Delsarte–Yudin bounds for 25 particles on the sphere S² with the attractive–repulsive power law r³ − 5r

N = 25 classical particles lie on the unit sphere in ℝ³, and r is the chord between two. The energy E sums r³ − 5r over all 300 pairs, and E₀ is its minimum. Particles may coincide.

Bounds are rounded outwards (lower ones down, upper ones up). Gaps and the slack on the trial come from the printed bounds.

Write r³ − 5r as f(t), with t = x·y = 1 − r²/2. The zonal polynomials of S² are P₁ = t, P₂ = (3t² − 1)/2, P₃ = (5t³ − 3t)/2, P₄ = (35t⁴ − 30t² + 3)/8, P₅ = (63t⁵ − 70t³ + 15t)/8, … By the addition theorem, each structure factor S_k = 1 + (2/25) Σ_pairs P_k(t) is a sum of squares. For h = Σ c_k P_k,
E = 312.5 c₀ − 12.5 h(1) + Σ_pairs (f − h) + 12.5 Σ_(k≥1) c_k S_k,
so E₀ ≥ 312.5 c₀ − 12.5 h(1) if h ≤ f and c₁, c₂, … ≥ 0. Numerically f = −3.47 − 0.114 P₁ + 1.71 P₂ + 0.541 P₃ + 0.289 P₄ + 0.183 P₅ + 0.127 P₆ + … The negative P₁ term rules out h = f.

Linear programs find h, and interval arithmetic proves h ≤ f. The dual optimum (uncertified) gives a particle w partners at each contact point t, and its first negative S_k shows the least degree worth trying next.
degree | t (w) with w ≥ 0.01 | f(t) | lower bound | next S_k ≤ −0.002 (k ≤ 30) | seconds
1 | 0.167 (24) | −4.303 | −1291 | S₂ = −10 | 0.01
2 | 0.553 (24) | −3.882 | −1164.9 | S₃ = −8.8 | 0.05
3 | −0.246 (8.8), 0.668 (15.2) | −3.959, −3.533 | −1106.5 | S₄ = −4.1 | 0.04
4 | −0.022 (10.6), 0.739 (13.4) | −4.226, −3.235 | −1101.8 | S₅ = −4.9 | 0.04
5 | −0.455 (3.8), 0.225 (10.8), 0.796 (9.5) | −3.565, −4.295, −2.933 | −1092.67 | S₆ = −1.7 | 0.04
7 | −0.27 (5.9), 0.412 (11.3), 0.855 (6.8) | −3.921, −4.147, −2.536 | −1090.12 | S₈ = −5.0 | 0.04
9 | −0.421 (3.4), 0.085 (6.5), 0.542 (8.6), 0.871 (5.5) | −3.638, −4.288, −3.909, −2.409 | −1089.47 | S₁₀ = −2.4 | 0.04
12 | −0.541 (1.8), −0.172 (4), 0.239 (6.2), 0.598 (7), 0.874 (5) | −3.367, −4.066, −4.291, −3.762, −2.383 | −1089.27 | S₁₆ = −1.2 | 0.05
30 | −0.545 (1.7), …, 0.298 (3.2), 0.552 (4.3), 0.666 (3), 0.876 (4.8) | −3.357, …, −4.261, −3.885, −3.541, −2.366 | −1089.24 | – | 0.1

The best of 300 descents has, numerically, the point group C3v and 7 kinds of site, with t from −0.917 to 0.893. Its S_k start 6.6, 0.036, 0.13, 0.022, 0.045, 0.041. Its verified energy gives −1089.24 ≤ E₀ ≤ −1083.15. Random positions average −1040.00, so the correlation energy (the amount that the upper bound saves) is 43.15. Relative to the correlation energy, the gap is 482% at degree 1, 189% at 2, 54% at 3, 43% at 4, 22% at 5, 16% at 7, 15% at 9, 14% at 12 and 14% at 30.

A short certificate is exactly
h = −3.529 + 1.49 P₂ + 0.69 P₃ + 0.07 P₄ + 0.24 P₅ + 0.06 P₇,
with h ≤ f proved on 17 subintervals. It has h(1) = −0.979 against f(1) = 0, so E₀ ≥ −1090.58. Its slack on the trial is 7.43. From unrounded values, the S_k supply 26.8% of that, including S₂ (9.0%) and S₃ (15.4%). The table shares out the rest, assigning the trial's pairs to the nearest local minimum of f − h.
t | P₂, P₃, P₄, P₅, P₇ | f | h | pairs | share of slack
−0.261 | −0.398, 0.347, 0.14, −0.343, 0.271 | −3.935 | −3.939 | 108 | 62.7%
0.415 | −0.242, −0.444, −0.141, 0.25, 0.023 | −4.143 | −4.144 | 117 | 6.0%
0.86 | 0.609, 0.3, −0.005, −0.248, −0.405 | −2.498 | −2.498 | 75 | 4.5%

The same h gives E₀ ≥ −1.7645N² + 0.4895N for every N.
N | lower | upper
23 | −922.17 | −915.88
24 | −1004.61 | −997.76
25 | −1090.58 | −1083.15
26 | −1180.08 | −1172.00
27 | −1273.11 | −1264.39